Lattice gas on the 1/5-depleted square lattice, with V₁, V₁′, V₂ and W

The infinite 1/5-depleted square lattice consists of the integer points (x, y) with x + 2y not divisible by 5, with metric R² = x² + y². Each site has an occupation n = 0 or 1, and H = Σ V nᵢnⱼ + Σ W nᵢnⱼnₖ, counting each pair once, with couplings labelled by symmetry class. W acts on every image of the right triangle (1,0), (0,1), (1,1) (1 per site).

class | R² | example | pairs per site
1 | 1 | (1,0) to (2,0) | 1
1′ | 1 | (0,1) to (1,1) | 1/2
2 | 2 | (1,0) to (0,1), ends share no class-1 neighbours | 1

Bound the least energy per site E₀ at each density θ from 0 to 1, for (V₁, V₁′, V₂, W) = (10, 3, 5, −1), (12, 10, 3, 3), (8, 5, 1, −2), (12, −12, 6, 1) and (12, 2, 1, −3).

With spatial averages θ = ⟨n⟩, P = ⟨nᵢnⱼ⟩ and T = ⟨nᵢnⱼnₖ⟩, the energy per site is E = V₁P₁ + (1/2)V₁′P₁′ + V₂P₂ + WT. An inequality that holds in every state of a small cluster can be averaged over all the cluster's symmetry images. That makes it a linear constraint on these moments in any configuration, periodic or not. Below, a, b, c, … are the values on a cluster's sites, in order, and brackets give the classes of their pairs. Coexisting domains of two structures attain the chord between their points (θ, E). Kanamori's method proves a chord to be E₀ by writing E minus the chord as a sum of nonnegative terms.

For (10, 3, 5, −1), E = 10P₁ + (3/2)P₁′ + 5P₂ − T. A search of periodic cells suggests these structures, with moments (θ, P₁, P₁′, P₂, T):
I: the empty lattice; (0, 0, 0, 0, 0); E = 0
II: particles only where 2x − y ≡ 1, 4, 8, 12 mod 15 (12-site cell); (1/3, 0, 0, 0, 0); E = 0
III: particles only where 2x − y ≡ 2, 3 mod 5 (4-site cell); (1/2, 0, 1/2, 0, 0); E = 3/4
IV: vacancies only where 2x − y ≡ 1, 4, 8, 12 mod 15 (12-site cell); (2/3, 1/3, 1/3, 1/3, 0); E = 11/2
V: the full lattice; (1, 1, 1, 1, 1); E = 31/2

On the right triangle a (1,0), b (0,1), c (1,1) [ac in class 1; abc in T], L₁ = ⟨ac(1−b)⟩ = P₁ − T ≥ 0.
Chord I–II is exact, as E = L₁ + 9P₁ + (3/2)P₁′ + 5P₂ ≥ 0.
On the right triangle a (1,0), b (0,1), c (1,1) [ac in class 1; bc in 1′; ab in 2; abc in T], L₂ = ⟨(1−a)(1−b)(1−c)⟩ = 1 − 3θ + P₁ + P₁′ + P₂ − T ≥ 0.
Chord II–III is exact, as E − ((9/2)θ − 3/2) = (3/2)L₂ + (17/2)P₁ + (7/2)P₂ + (1/2)T ≥ 0.
On (1,0), (0,1) [in class 2], L₃ = ⟨(1−a)(1−b)⟩ = 1 − 2θ + P₂ ≥ 0.
On (1,0), (2,0) [in class 1], L₄ = ⟨(1−a)(1−b)⟩ = 1 − 2θ + P₁ ≥ 0.
Chord III–IV is exact, as E − ((57/2)θ − 27/2) = (3/2)L₂ + (7/2)L₃ + (17/2)L₄ + (1/2)T ≥ 0.
On (0,1), (1,1) [in class 1′], L₅ = ⟨(1−a)(1−b)⟩ = 1 − 2θ + P₁′ ≥ 0.
Chord IV–V is exact, as E − (30θ − 29/2) = L₂ + 4L₃ + 9L₄ + (1/2)L₅ ≥ 0.

So at chemical potential μ the ground state has θ = 1/3 for 0 < μ < 9/2, θ = 1/2 for 9/2 < μ < 57/2 and θ = 2/3 for 57/2 < μ < 30. A linear program at fixed θ also bounds E₀, starting from the range that the one-site moment leaves each term alone (Fréchet's inequalities). The table gives its bound at the θ of II, III and IV as larger clusters are admitted, and the worst gap there, relative to the 13/4 by which III beats a random arrangement with the same θ, which has E = 4.

θ | 1/3 | 1/2 | 2/3 | gap
each term alone (Fréchet) | −1/3 | −1/2 | 29/6 | 38%
plus L on ≤ 3 sites | 0 | 3/4 | 11/2 | 0

For (12, 10, 3, 3), E = 12P₁ + 5P₁′ + 3P₂ + 3T. The candidates are:
I: θ = 0, E = 0
II: θ = 1/3, E = 0
VI: particles only where x + y ≡ 0 mod 2 (8-site cell); (1/2, 0, 0, 1/2, 0); E = 3/2
IV: θ = 2/3, E = 20/3
V: θ = 1, E = 23

Chord I–II is exact, as E = 12P₁ + 5P₁′ + 3P₂ + 3T ≥ 0.
Chord II–VI is exact, as E − (9θ − 3) = 3L₂ + 9P₁ + 2P₁′ + 6T ≥ 0.
Chord VI–IV is exact, as E − (31θ − 14) = 3L₂ + 9L₄ + 2L₅ + 6T ≥ 0.
On (1,0), (0,1), (1,1) [bc in 1′; ab in 2; abc in T], L₆ = ⟨b(1−a)(1−c)⟩ = θ − P₁′ − P₂ + T ≥ 0.
Chord IV–V is exact, as E − (49θ − 26) = 6L₃ + 12L₄ + 8L₅ + 3L₆ ≥ 0.
So θ = 1/3 for 0 < μ < 9, θ = 1/2 for 9 < μ < 31 and θ = 2/3 for 31 < μ < 49. At θ = 1/2 the linear program's bound, with Fréchet's inequalities always kept, drops from 3/2 to 0 without L₂. No other single L matters there.

For (8, 5, 1, −2), E = 8P₁ + (5/2)P₁′ + P₂ − 2T. The candidates are:
I: θ = 0, E = 0
II: θ = 1/3, E = 0
VI: θ = 1/2, E = 1/2
V: θ = 1, E = 19/2

Chord I–II is exact, as E = 2L₁ + 6P₁ + (5/2)P₁′ + P₂ ≥ 0.
Chord II–VI is exact, as E − (3θ − 1) = L₁ + L₂ + 6P₁ + (3/2)P₁′ ≥ 0.
Chord VI–V is exact, as E − (18θ − 17/2) = L₁ + L₂ + 6L₄ + (3/2)L₅ ≥ 0.
So θ = 1/3 for 0 < μ < 3 and θ = 1/2 for 3 < μ < 18. At θ = 1/2 the linear program's bound drops from 1/2 to 0 without L₂. No other single L matters there.

For (12, −12, 6, 1), E = 12P₁ − 6P₁′ + 6P₂ + T. The candidates are:
I: θ = 0, E = 0
III: θ = 1/2, E = −3
V: θ = 1, E = 13

Chord I–III is exact, as E + 6θ = 5L₁ + 6L₆ + 7P₁ + 12P₂ ≥ 0.
Chord III–V is exact, as E − (32θ − 19) = 5L₁ + 12L₃ + 7L₄ + 6L₆ ≥ 0.
So θ = 1/2 for −6 < μ < 32.

For (12, 2, 1, −3), E = 12P₁ + P₁′ + P₂ − 3T. The candidates are:
I: θ = 0, E = 0
II: θ = 1/3, E = 0
III: θ = 1/2, E = 1/2
V: θ = 1, E = 11

Chord I–II is exact, as E = 3L₁ + 9P₁ + P₁′ + P₂ ≥ 0.
Chord II–III is exact, as E − (3θ − 1) = 2L₁ + L₂ + 9P₁ ≥ 0.
Chord III–V is exact, as E − (21θ − 10) = 2L₁ + L₂ + 9L₄ ≥ 0.
So θ = 1/3 for 0 < μ < 3 and θ = 1/2 for 3 < μ < 21. At θ = 1/2 the linear program's bound drops from 1/2 to −1/2 without L₁ and 0 without L₂. No other single L matters there.

The searches whose results were kept took 0.4 s.